Raising a lower bound with T1 and T2 operators, a few at a time: two C–H σ bonds of methyllithium with its C–H3, C–H4 and C–H5 bonds stretched to 2.40 Å

Methyllithium (CH₃Li, SMILES [Li]C), with its C–H3, C–H4 and C–H5 bonds stretched from 1.09 to 2.40 Å. We keep 4 electrons in 4 localized RHF/def2-SVP orbitals, and freeze the other 8. Filled in the mean field: 1 = σ(C–H3), 2 = σ(C–H5). Empty: 3 = σ*(C–H3), 4 = σ*(C–H5).

Let a_p and b_p remove an up and a down electron from orbital p, and E_pq = a_p†a_q + b_p†b_q. Then H = Σ h_pq E_pq + ½ Σ (pq|rs) (E_pq E_rs − δ_qr E_ps) is defined by these rounded integrals, with h_pq = h_qp and (pq|rs) = (qp|rs) = (rs|pq). Any others are set to zero. That can drop small repulsion integrals, apart from their mean field, which we add to h. With that and the rounding, this H is only a model of the active space. Energies are in millihartree.
h11 = −1171, h22 = −1171, h33 = −1109, h44 = −1109, h12 = −37, h13 = −107, h14 = −10, h23 = −10, h24 = −107, h34 = −1
(11|11) = 402, (11|22) = 227, (11|33) = 411, (11|44) = 267, (22|22) = 402, (22|33) = 267, (22|44) = 411, (33|33) = 470, (33|44) = 333, (44|44) = 470
(12|12) = 8, (13|13) = 161, (14|14) = 10, (23|23) = 10, (24|24) = 161, (34|34) = 18
(11|12) = 8, (11|13) = −31, (11|14) = −9, (11|23) = 17, (11|24) = 72, (11|34) = 2, (22|12) = 8, (22|13) = 72, (22|14) = 17, (22|23) = −9, (22|24) = −31, (22|34) = 2, (33|12) = 12, (33|13) = 23, (33|14) = −8, (33|23) = 15, (33|24) = 107, (33|34) = −10, (44|12) = 12, (44|13) = 107, (44|14) = 15, (44|23) = −8, (44|24) = 23, (44|34) = −10
(12|13) = 17, (12|14) = 7, (12|23) = 7, (12|24) = 17, (12|34) = 5, (13|14) = 11, (13|23) = −3, (13|24) = 50, (13|34) = −17, (14|23) = 6, (14|24) = −3, (14|34) = 10, (23|24) = 11, (23|34) = 10, (24|34) = −17

E₀ is the lowest energy of this finite-basis H for N↑ = 2 up and N↓ = 2 down electrons. Write u_p = a_p†a_p and d_p = b_p†b_p for the occupations. ⟨H⟩ is linear in the moments, the expectation values of normal-ordered products, which make up the reduced density matrices (RDMs). As H is real, we can take the state to be real, so that a product and its adjoint have the same moment. We also average every state over exchanging up and down, so that ⟨d1⟩ = ⟨u1⟩ and so on. Minimizing ⟨H⟩ over all values of the moments that meet a chosen set of necessary conditions is a semidefinite program, and gives a lower bound (the variational 2-RDM method, or bootstrap).

The N-representability conditions that we impose are:
- Sum rules: ⟨(N↑ − 2)X⟩ = ⟨(N↓ − 2)X⟩ = 0, where X is 1, a_p†a_q or b_p†b_q.
- The square O†O has ⟨O†O⟩ ≥ 0 for every real combination O of the operators in a chosen basis, so that their moment matrix ⟨A†B⟩ is positive semidefinite. It has a block for each way of changing N↑ and N↓, up to exchanging them: a†a (with b†b and 1), a†b, aa, ba, a†a†, a†b†, a and a†. Complete blocks give the P (pair), Q (hole pair) and G (particle–hole) conditions.

For a cubic operator O, the three-body terms cancel in the anticommutator {O†, O} = O†O + OO†, which we take as its square. So ⟨{O†, O}⟩ ≥ 0 is one more condition on the same moments (Erdahl). Cubic operators in the basis get blocks of their own, with entries ⟨{A†, B}⟩. The blocks are a†aa (with b†ba) and b†aa, which if complete give the T2 condition, and aaa and baa, which give T1. As in the T2′ condition, block a†aa can also take linear operators L′ and L″, through ⟨(O + L′)†(O + L′) + (O + L″)(O + L″)†⟩ ≥ 0. We still write this as ⟨{O†, O}⟩, counting L′ and L″ among O's terms and marking them, as in a1′ and a1″.

This H is small enough to diagonalize, so we do that first. To make a trial state, we take the main kets of the exact lowest state, and optimize and round their amplitudes. This trial state, which we don't normalize, gives an upper bound. In its kets, pq creates the singlet pair a_p†b_q† + a_q†b_p†, and pp creates a_p†b_p†.
ψ = 500|11 22⟩ − 197|11 44⟩ − 197|22 33⟩ + 71|33 44⟩ + 40|12 34⟩ + 23|11 24⟩ + 23|13 22⟩ − 21|11 23⟩ − 21|14 22⟩ + 14|14 33⟩ + 14|23 44⟩ − 10|11 34⟩ − 10|22 34⟩ − 6|12 33⟩ − 6|12 44⟩ + 6|13 24⟩
Its energy is U ≈ −3122.404, and its correlation energy, counted from its first ket, is 134. The orbitals hold 1.72, 1.72, 0.28 and 0.28 electrons. By the gap we mean U minus the lower bound, and by a gain or loss a rise or fall of the lower bound. We also use E₀ to judge our progress and decide when to stop.

We start with every linear and quadratic operator in the basis. The bound is then −3127.31.

At each step we look for single operators or small groups that would rule out the current minimizer, and shortlist them, mainly by cheap estimates that use ψ. We try each candidate by solving again, and keep the one that raises the bound most per operator. Those that we show or work through are picked afterwards: the winner, and a sample that favours large gains and violations. Choices are made before rounding, and ties or very near ties are broken arbitrarily. Gains, losses and computed bounds follow from the rounded gaps, so a very small gain or loss shows as zero. Moments, matrix entries, weights and other diagnostics are each rounded from unrounded values, so they can disagree in the last digits, or show as zero when small. Numbers are computed in floating point unless they are called proved. Proved bounds are rounded outwards, and the windows between them come from the printed numbers, as do percentages. By the minimizer we mean the optimal moments, taken near their analytic centre if they aren't unique.

The dual solution is a certificate: it writes ⟨H⟩ as the bound plus nonnegative terms, such as weighted squares. A term's slack is its value in ψ, so the slacks add up to the gap and show where the bound, or ψ, falls short. In a tight certificate, an operator's square can therefore have a large weight only if the operator nearly annihilates ψ. A certificate's split into squares isn't unique, so squares that we quote in different places can come from different splits.

Step 1. The gap is 4.91. We try 24 candidates, and show 5.
Slack in each block or other part of the certificate, leaving out any that rounds to zero: a†a 3.21, a†b 0.65, aa 0.01, ba 0.93, a†a† 0.01, a†b† 0.10.
Terms with most slack, taking at most one from each block: the square of a1†a3 + a2†a4 + b1†b3 + b2†b4 + … with weight 84 has 2.3; the square of b4a3 + b3a4 − 0.21 b3a3 − 0.21 b4a4 + … with weight 33 has 0.9.
The off-diagonal moments that lower the minimizer's energy most, relative to ψ, are ⟨u4a1†a3⟩ = −0.010 (0.001 in ψ; coefficient 388 in ⟨H⟩, counting every term with this moment), ⟨u3a2†a4⟩ = −0.010 (0.001 in ψ; coefficient 388 in ⟨H⟩) and ⟨a1†b2†b4a3⟩ = −0.077 (−0.057 in ψ; coefficient 200 in ⟨H⟩).
Gains from some candidates: b1†a3a1, b2†a4a1 and b2†a3a2 → 0.32; b3†a3a1, b4†a4a1 and b4†a3a2 → 0.24; b3†a4a1 and b4†a4a2 → 0.06; b2a4a1, b2a3a2 and b1a4a2 → 0.32; b4a4a1, b4a3a2 and b3a4a2 → 0.24.
A larger group can help where its members can't. So when progress is slow, we may also add many of a block's operators at once, and repeatedly drop those that the certificate needs least. Of the groups along the way that are small enough for one step (never over 14) and keep over 15% of the gain that the pruning starts with, we take the one that gains most per operator. Blocks that are hardly violated or lack fewer than four operators are left out. A dash means that the operators added gain too little to be worth pruning, or that pruning left no such group. In block a†aa the pruning starts from only 64 of the missing operators.
block | lowest eigenvalue if complete | missing operators | gain from all | group left by pruning | its gain | per operator
a†aa | −0.045 | 96 | 4.10 | a2†a4a1, u4a1, a4†a3a2, b1†b3a3, d2a1, b2†b4a1, b2†b1a2, b2†b3a2, b2†b1a4, b2†b3a4, b4†b3a4, a1″ | 0.46 | 0.038
b†aa | −0.021 | 24 | 2.89 | b1†a4a1, b1†a3a2, b1†a4a3, b2†a3a2, b2†a4a2, b2†a4a3, b3†a4a1, b3†a4a3, b4†a2a1, b4†a3a2, b4†a4a3 | 1.40 | 0.13
baa | −0.021 | 24 | 2.89 | b1a2a1, b2a2a1, b3a2a1, b4a2a1, b2a4a1, b4a4a1, b1a3a2, b2a3a2, b3a3a2, b1a4a2, b3a4a3 | 1.40 | 0.13
We keep b1a2a1, b2a2a1, b3a2a1, b4a2a1, b2a4a1, b4a4a1, b1a3a2, b2a3a2, b3a3a2, b1a4a2 and b3a4a3.

If a square averages to −v at the minimizer, forcing it up to zero should raise the bound by about kv²/2, where k is its stiffness. A new operator often gains more than that, since it allows other squares too. One extra solve gives the stiffness of every square: 1/k = gᵀ(∇²Φ)⁻¹g, where g is the gradient of that average with respect to the independent moments, and Φ = −μ Σ log det is the interior-point solver's barrier, summed over the blocks and scalar inequalities, at the central path's point with μ = gap/200.

Step 2. The gap is 3.51. We try 23 candidates, and show 8.
Terms with most slack: the square of a1†a3 + b1†b3 + 0.91 a2†a4 + 0.91 b2†b4 + … with weight 67 has 1.3; the square of b4a3 + b3a4 − 0.25 b4a2 − 0.25 b2a4 + … with weight 28 has 0.6.
(a) The minimizer has ⟨u4⟩ = 0.147 (0.141 in ψ) and ⟨u1d2⟩ = 0.723 (0.742 in ψ). For A = b4a4a2, B = b2a4a1 and C = b2a3a2,
⟨{A†, A}⟩ = 1 − ⟨u2⟩ − 2⟨u4⟩ + ⟨u2u4⟩ + ⟨u2d4⟩ + ⟨u4d4⟩ = 0.0017
⟨{A†, B}⟩ = ⟨a1†b2†b4a2⟩ = −0.0018, ⟨{B†, B}⟩ = 1 − ⟨u1⟩ − ⟨u2⟩ − ⟨u4⟩ + ⟨u1u4⟩ + ⟨u1d2⟩ + ⟨u2d4⟩ = 0.0098
⟨{A†, C}⟩ = ⟨a2†b3†b4a4⟩ = 0.0208, ⟨{B†, C}⟩ = ⟨a1†a4†a3a2⟩ = −0.0440, ⟨{C†, C}⟩ = 1 − 2⟨u2⟩ − ⟨u3⟩ + ⟨u2u3⟩ + ⟨u2d2⟩ + ⟨u2d3⟩ = 0.251
So O = A − 0.6B − 0.2C has ⟨{O†, O}⟩ = −0.0015, against 0.0010 in ψ.
Adding b4a4a2 would give the enlarged matrix the lowest eigenvalue −0.0029, whose eigenvector's square has stiffness 5600, which suggests a gain of 0.02. It gains 0.03.
(b) The minimizer has ⟨u1d2⟩ = 0.723 (0.742 in ψ) and ⟨a1†b2†b3a2⟩ = −0.004 (0.003 in ψ; coefficient 28 in ⟨H⟩). For A = b2a4a1, B = b3a4a2, C = b2a3a2 and D = b2a2a1,
⟨{A†, A}⟩ = 1 − ⟨u1⟩ − ⟨u2⟩ − ⟨u4⟩ + ⟨u1u4⟩ + ⟨u1d2⟩ + ⟨u2d4⟩ = 0.0098
⟨{A†, B}⟩ = ⟨a1†b2†b3a2⟩ = −0.0044, ⟨{B†, B}⟩ = 1 − ⟨u2⟩ − ⟨u3⟩ − ⟨u4⟩ + ⟨u2u4⟩ + ⟨u2d3⟩ + ⟨u3d4⟩ = 0.013
⟨{A†, C}⟩ = ⟨a1†a4†a3a2⟩ = −0.044, ⟨{B†, C}⟩ = ⟨a2†b3†b4a3⟩ = −0.005, ⟨{C†, C}⟩ = 1 − 2⟨u2⟩ − ⟨u3⟩ + ⟨u2u3⟩ + ⟨u2d2⟩ + ⟨u2d3⟩ = 0.25
⟨{A†, D}⟩ = −⟨a2†a4⟩ + ⟨u1a2†a4⟩ + ⟨d2a2†a4⟩ = 0.034, ⟨{B†, D}⟩ = −⟨a1†b2†b3a4⟩ = 0.068, ⟨{C†, D}⟩ = ⟨a1†a3⟩ − ⟨u2a1†a3⟩ − ⟨d2a1†a3⟩ = −0.03, ⟨{D†, D}⟩ = 1 − ⟨u1⟩ − 2⟨u2⟩ + ⟨u1u2⟩ + ⟨u1d2⟩ + ⟨u2d2⟩ = 0.72
So O = A + 0.7B + 0.2C − 0.1D has ⟨{O†, O}⟩ = −0.0069, against 0.0030 in ψ.
Adding b3a4a2 would give eigenvalue −0.0084 and stiffness 9100, so we expect 0.32. It gains 0.38.
Gains from other candidates: b1†a2a1, b1†a3a1 and b2†a2a1 → 0.11; b3†a4a2 and b4†a4a1 → 0.01; b1a3a1 → 0.18; b2a3a1, b1a4a3 and b2a4a3 → 0.40; b4a3a1 → 0.16; b4a3a2 → 0.22.
We keep b3a4a2, which takes three electrons from σ(C–H5), σ*(C–H3) and σ*(C–H5). To see why b3a4a2 and b4a4a1 go together, note that b3a4a2|12 34⟩ = b4a4a1|11 44⟩. These kets have amplitudes 40 and −197 in ψ, so they cancel in b3a4a2 + 0.2 b4a4a1. Its square averages to 0.0026 in ψ, against 0.012 for b3a4a2 alone. The new certificate has b3a4a2 in the square of b1a4a2 + 0.84 b3a4a2 − 0.41 b4a2a1 + 0.16 b4a4a1 + …, with weight 42, and its cross terms with b3a4a2 supply 71 of the coefficient 288 of ⟨d2a1†a3⟩ in ⟨H⟩.

Step 3. The gap is 3.13. We try 23 candidates, and show 6.
Slack by part: a†a 1.66, a†b 0.19, ba 0.37, a†b† 0.35, baa 0.56.
The minimizer has ⟨u1u2⟩ = 0.716 (0.734 in ψ) and ⟨d4a1†a3⟩ = −0.010 (−0.002 in ψ; coefficient 428 in ⟨H⟩). For A = b4a2a1, B = b4a3a2, C = b4a4a1 and D = b1a2a1,
⟨{A†, A}⟩ = 1 − ⟨u1⟩ − ⟨u2⟩ − ⟨u4⟩ + ⟨u1u2⟩ + ⟨u1d4⟩ + ⟨u2d4⟩ = 0.0047
⟨{A†, B}⟩ = ⟨a1†a3⟩ − ⟨u2a1†a3⟩ − ⟨d4a1†a3⟩ = 0.0060, ⟨{B†, B}⟩ = 1 − ⟨u2⟩ − ⟨u3⟩ − ⟨u4⟩ + ⟨u2u3⟩ + ⟨u2d4⟩ + ⟨u3d4⟩ = 0.0118
⟨{A†, C}⟩ = −⟨a2†a4⟩ + ⟨u1a2†a4⟩ + ⟨d4a2†a4⟩ = −0.007, ⟨{B†, C}⟩ = ⟨a1†a4†a3a2⟩ = −0.044, ⟨{C†, C}⟩ = 1 − ⟨u1⟩ − 2⟨u4⟩ + ⟨u1u4⟩ + ⟨u1d4⟩ + ⟨u4d4⟩ = 0.25
⟨{A†, D}⟩ = −⟨a1†a4⟩ + ⟨d1a1†a4⟩ + ⟨d2a1†a4⟩ = −0.029, ⟨{B†, D}⟩ = −⟨a1†b1†b4a3⟩ = 0.014, ⟨{C†, D}⟩ = ⟨a1†b2†b4a4⟩ = 0.01, ⟨{D†, D}⟩ = 1 − 2⟨u1⟩ − ⟨u2⟩ + ⟨u1u2⟩ + ⟨u1d1⟩ + ⟨u1d2⟩ = 0.72
So O = A − B − 0.1C + 0.06D has ⟨{O†, O}⟩ = −0.0031, against 0.0015 in ψ.
Adding b4a3a2 would give eigenvalue −0.0035 and stiffness 4700, so we expect 0.03. It gains 0.09.
Other candidates:
add | lowest eigenvector of the enlarged matrix | eigenvalue −v | eigenvector's square in ψ | k | kv²/2 | gain
b1†a2a1, b2†a2a1, b2†a3a1 | 0.7 b1†a2a1 + 0.6 b2†a2a1 − 0.4 b2†a3a1 | −0.0036 | 0.0016 | 7500 | 0.05 | 0.04
b2a3a1 | 0.7 b3a2a1 + 0.6 b2a3a1 − 0.2 b1a3a2 + 0.2 b2a4a1 + … | −0.0058 | 0.0015 | 7100 | 0.12 | 0.17
b4a3a1 | 0.7 b4a3a1 + 0.6 b1a3a2 − 0.4 b4a2a1 + 0.2 b3a2a1 + … | −0.0058 | 0.0018 | 3300 | 0.06 | 0.05
b1a4a1 | 0.8 b1a3a2 − 0.5 b4a2a1 − 0.3 b1a4a2 + 0.1 b1a4a1 + … | −0.0014 | 0.0010 | 40000 | 0.04 | 0.09
b4a4a3 | 0.6 b1a4a2 + 0.4 b2a4a1 + 0.4 b3a4a2 + 0.05 b4a4a3 + … | −0.00060 | 0.0010 | 280000 | 0.05 | 0.07
We keep b2a3a1, which takes three electrons from σ(C–H3), σ(C–H5) and σ*(C–H3). The new certificate has b2a3a1 in the square of b4a2a1 − 0.6 b1a3a2 + 0.44 b3a2a1 + 0.43 b2a3a1 − 0.19 b4a4a1 + …, with weight 68, and its cross terms with b2a3a1 supply −11 of the coefficient −68 of ⟨a2†b3†b4a4⟩ in ⟨H⟩.

Step 4. The gap is 2.960. We try 22 candidates, and show 7.
Gains from some candidates: b1†a2a1, b2†a2a1 and b3†a4a2 → 0.039; b1a3a1 → 0.063; b3a4a1 → 0.079; b2a4a2 → 0.097; b4a4a2 → 0.030; b2a4a3 → 0.022; b4a4a3 → 0.065.
We again add many operators at once and prune them. In block a†aa the pruning starts from only 64 of the missing operators.
block | lowest eigenvalue if complete | missing operators | gain from all | group left by pruning | its gain | per operator
a†aa | −0.021 | 96 | 2.154 | – | – | –
b†aa | −0.010 | 24 | 0.945 | b1†a2a1, b1†a4a1, b1†a4a3, b2†a2a1, b2†a4a3, b3†a2a1, b3†a4a1, b3†a3a2, b3†a4a2, b3†a4a3, b4†a2a1, b4†a3a1 | 0.326 | 0.027
baa | −0.010 | 11 | 0.945 | b3a4a1, b2a4a2, b4a4a2, b4a4a3 | 0.645 | 0.161
We keep b3a4a1, b2a4a2, b4a4a2 and b4a4a3.

Step 5. The gap is 2.315. We try 18 candidates.
Terms with most slack: the square of a1†a3 + b1†b3 + 0.79 a2†a4 − 1.01 + … with weight 59 has 0.9; the square of a1†b2† + a2†b1† + 0.29 a2†b4† + 0.29 a4†b2† + … with weight 28 has 0.5.
As a check, we then solve for each operator not yet in block baa, with these gains: b1a3a1 → 0.034; b3a3a1 → 0.036; b4a3a1 → 0.052; b1a4a1 → 0.052; b4a3a2 → 0.028; b1a4a3 → 0.089; b2a4a3 → 0.012.
The best of these is also the best of our candidates. We keep b1a4a3, which takes three electrons from σ(C–H3), σ*(C–H3) and σ*(C–H5).

Step 6. The gap is 2.226. We try 12 candidates, and show 5.
Gains from some candidates: b1†a3a2 and b3†a4a2 → 0.000; b1a4a1 → 0.046; b1a4a1 and b2a4a3 → 0.096; b4a3a2 → 0.023; b2a4a3 → 0.029.
We again add many operators at once and prune them. In block a†aa the pruning starts from only 64 of the missing operators.
block | lowest eigenvalue if complete | missing operators | gain from all | group left by pruning | its gain | per operator
a†aa | −0.013 | 96 | 1.445 | – | – | –
b†aa | −0.0016 | 24 | 0.211 | b1†a2a1, b1†a3a2, b1†a4a3, b2†a2a1, b2†a3a2, b2†a4a2, b2†a4a3, b3†a4a2, b4†a2a1, b4†a4a1, b4†a3a2, b4†a4a3 | 0.079 | 0.0066
baa | −0.0016 | 6 | 0.211 | b1a4a1, b4a3a2, b2a4a3 | 0.163 | 0.054
We keep b1a4a1, b4a3a2 and b2a4a3.

At step 5 we also tried adding many operators at once and pruning them, but got no better small group. With 21 operators added, the bound is −3124.467 and the gap is 2.063. We stop here, after trying two more steps and undoing them, because they gain little per operator. The first one's best candidate, b3a3a1, would gain only 0.018. Adding many operators at once and pruning them gives no better small group.

To judge what completing one block would gain, we can add up kv²/2 over the negative eigenvectors that it would have at the last minimizer:
block | lowest eigenvalue | Σ kv²/2 | gain
a†aa | −0.013 | 2.5 | 1.348
b†aa | −0.00091 | 0.017 | 0.048
aaa | 0 | 0 | 0.000
baa | −0.00091 | 0.017 | 0.048
Completing every cubic block would leave a gap of 0.685.

Call an orbital full if it holds over 1.5 electrons in ψ, empty if under 0.5, and otherwise half-full. This is what the bound loses when a whole class of operators is taken out of the basis, leaving aside the constant and any linear operators:
takes electrons from | puts them into | operators | loss
full, full, full | – | 2 | 0.599
empty, full, full | – | 9 | 2.16
empty, empty, full | – | 8 | 1.92
empty, empty, empty | – | 2 | 0.309

The sum-of-squares certificate for the conditions that we chose, rounded to rational numbers and verified in exact arithmetic, proves E₀ ≥ −3124.468. These are some of its main squares:
weight | operator | slack
293 | a2†b2† + 0.38 a4†b4† − 0.23 a2†b4† − 0.23 a4†b2† + … | 0.05
274 | a1†b1† + 0.38 a3†b3† − 0.24 a1†b3† − 0.24 a3†b1† + … | 0.05
50 | a1†a3 + b1†b3 + 0.92 a2†a4 − 0.98 + … | 0.83
110 | b4a2a1 + 0.51 b2a4a1 + 0.44 b2a4a2 − 0.28 b4a3a2 + … | 0.08
94 | b1a3a2 + 0.74 b2a4a1 − 0.61 b3a2a1 − 0.34 b2a3a1 + … | 0.10
77 | b1a4a3 + 0.51 b2a4a3 − 0.43 b4a3a2 + 0.34 b3a4a1 + … | 0.06
Note that a2†b2†|11 44⟩ = a4†b4†|11 22⟩. These kets have amplitudes −197 and 500 in ψ, so they cancel in a2†b2† + 0.39 a4†b4†. Its square averages to 0.0027 in ψ, against 0.13 for a2†b2† alone.
Note that a1†b1†|22 33⟩ = a3†b3†|11 22⟩. These kets have amplitudes −197 and 500 in ψ, so they cancel in a1†b1† + 0.39 a3†b3†. Its square averages to 0.0027 in ψ, against 0.13 for a1†b1† alone.

With the trial state, we have proved −3124.468 ≤ E₀ ≤ −3122.403, a window of 2.065, or 1.5% of ψ's correlation energy. Our earlier diagonalization gave E₀ ≈ −3122.409, so the lower bound is off by 2.059 and the upper by 0.006.